Relaxation rate of a facilitated spin chain

In equilibrium the sites of an infinite chain independently hold 0 or 1, with probabilities 1/3 and 2/3. Site i is redrawn at rate 1 if at least one of the sets {i − 1, i + 1}, {i − 1, i + 3} and {i + 1, i + 3} holds only 1's, and is frozen otherwise. Bound the generator's gap Δ.

All bounds are rounded outwards (lower ones down, upper ones up). The percentage width comes from the printed bounds, as does the percentage after “at least”, which is rounded down.

Minus the generator is H = Σhᵢ, where hᵢ = g(1 − average over site i), and the rate g depends on the context, which is written with a dot for that site. A site with 111 on its right is always mobile, so that string can spread to free any site, and only constants are invariant.

On 2 free sites (in parentheses) between fixed ones, the nonzero blocks of H are
0(00,01)101 (and 7 more with this spectrum): [[2,−2], [−1,1]]/3, eigenvalues 0, 1
0(00,01,10,11)111 (and 3 more with this spectrum): [[2,−2,0,0], [−1,3,0,−2], [0,0,2,−2], [0,−1,−1,2]]/3, characteristic polynomial x(x − 1)(3x² − 6x + 2), eigenvalues 0, (3 − √3)/3, 1, (3 + √3)/3
0(01,10,11)011 (and 3 more with this spectrum): [[2,0,−2], [0,2,−2], [−1,−1,2]]/3, eigenvalues 0, 2/3, 4/3
1(00,01,10,11)111: [[4,−2,−2,0], [−1,3,0,−2], [−1,0,3,−2], [0,−1,−1,2]]/3, eigenvalues 0, 1 (×2), 2

On 3 free sites, the slowest blocks of H are
0(000,001,010,011,100,101,110,111)111 (and 1 more with this spectrum): [[2,−2,0,0,0,0,0,0], [−1,3,0,−2,0,0,0,0], [0,0,4,−2,0,0,−2,0], [0,−1,−1,4,0,0,0,−2], [0,0,0,0,4,−2,−2,0], [0,0,0,0,−1,3,0,−2], [0,0,−1,0,−1,0,4,−2], [0,0,0,−1,0,−1,−1,3]]/3, characteristic polynomial x(x − 1)(81x⁶ − 648x⁵ + 2043x⁴ − 3216x³ + 2622x² − 1020x + 140), eigenvalues 0, 0.286, 0.742, 1, 1.23, …
1(000,001,010,011,100,101,110,111)101: [[4,−2,0,0,−2,0,0,0], [−1,3,0,0,0,−2,0,0], [0,0,4,−2,0,0,−2,0], [0,0,−1,3,0,0,0,−2], [−1,0,0,0,3,−2,0,0], [0,−1,0,0,−1,4,0,−2], [0,0,−1,0,0,0,3,−2], [0,0,0,−1,0,−1,−1,3]]/3, characteristic polynomial x(x − 1)³(x − 2)(9x³ − 36x² + 39x − 8), eigenvalues 0, 0.266, 1 (×3), 1.48, 2, …

Upper bounds. A test function Σₓe^(ikx)uₓ gives Δ ≤ f/S, its Dirichlet form over its variance, per site. Below, [w] is 1 where the string w occurs and 0 elsewhere. For u = [000000] at k = 0, f sums probability × rate × |change|² over one direction of each move that contributes: 00000(1→0)101 8/19683 × 1/3 × 1; 00000(1→0)111 16/19683 × 1/3 × 1. S is the Fourier sum of the covariances at all distances, and both come from unrounded values. The best few distinct bounds from each length of string, with k the best multiple of π/2 or π/3 for each u:
u | mean | covariance at distance 0, 1, … | k | S | f | Δ ≤
[0] | 1/3 | 2/9 | 0 | 2/9 | 40/243 | 20/27
[00] | 1/9 | 8/81, 2/81 | 0 | 4/27 | 16/243 | 4/9
[01] | 2/9 | 14/81, −4/81 | π | 22/81 | 56/243 | 28/33
[000] | 1/27 | 26/729, 8/729, 2/729 | 0 | 46/729 | 16/729 | 8/23
[101] | 4/27 | 92/729, −16/729, 8/729 | π | 140/729 | 104/729 | 26/35
[0000] | 1/81 | 80/6561, 26/6561, 8/6561, 2/6561 | 0 | 152/6561 | 8/2187 | 3/19
[00000] | 1/243 | 242/59049, 80/59049, 26/59049, 8/59049, … | 0 | 158/19683 | 8/6561 | 12/79
[000000] | 1/729 | 0.00137, 0.000455, 80/531441, 26/531441, … | 0 | 1444/531441 | 8/19683 | 54/361
Optimizing u on 2, 3, 7, 9 sites (2, 4, 64, 256 parameters, 0.2 s) gives Δ ≤ 4/9, 0.311, 0.0883, 0.0754 at k = 0.

Lower bounds. Let εₘ be the least nonzero level of m consecutive terms with the worst fixed boundary. Terms more than 3 apart commute, so their products are ≥ 0, and ‖h‖ ≤ 1. Squaring the block and adding its translates, as Knabe did, then gives Δ ≥ (mεₘ − 3²)/(m − 3), which no length below makes positive. More flexibly, a semidefinite program makes Σᵢⱼhᵢhⱼ/(m − |i − j|) − γΣhᵢ/m + Y⊗1 − 1⊗Y ≥ 0 on the block, where Y acts on the excited states of m − 1 terms, within each class of strings that they connect. Over all translates Y cancels and only distant products are missing, so H² ≥ γH and Δ ≥ γ.
m | largest matrix | εₘ ≥ | that boundary | unknowns in Y | γ | seconds
4 | 16 | 0.1917 | 0…110 | 236 | fails (≈ −0.31) | 0.09
5 | 32 | 0.1338 | 0…101 | 1101 | fails (≈ −0.024) | 0.7
6 | 64 | 0.1118 | 0…101 | 4733 | 0.0223 | 20
7 | 128 | 0.0963 | 0…101 | – | not run | 0.08
8 | 256 | 0.0866 | 0…101 | – | not run | 0.3

What mattered at m = 6. Each version of that inequality is limited by a worst block state (uncertified), whose products at distance 0, 1, … add up to about the best γ, in units of its energy. With Y = 0 it has 18, 30, 19, 12, 13, 8% of its energy on successive terms, whereas Y forces equal shares.
version | % of its energy in the leading contexts | products by distance | γ
Y = 0 | 0·111: 63, 1·111: 17, 0·101: 12, 1·011: 5, the rest: 3 | 1.000, −0.567, 0.114, −0.925, 0.037, 0.001 | none
no products beyond distance 3 | 0·111: 36, 1·011: 23, 1·001: 16, 0·101: 8, the rest: 17 | 1.000, −0.521, 0.128, −0.718 | none
full | 0·111: 59, 0·101: 10, 1·001: 10, 1·011: 9, the rest: 12 | 1.0000, −0.5539, 0.1285, −0.6009, 0.0450, 0.0037 | 0.0223

So 0.0223 ≤ Δ ≤ 0.0754, a width of 70% of the upper bound. The level ε₈ exceeds Δ by at least 14%.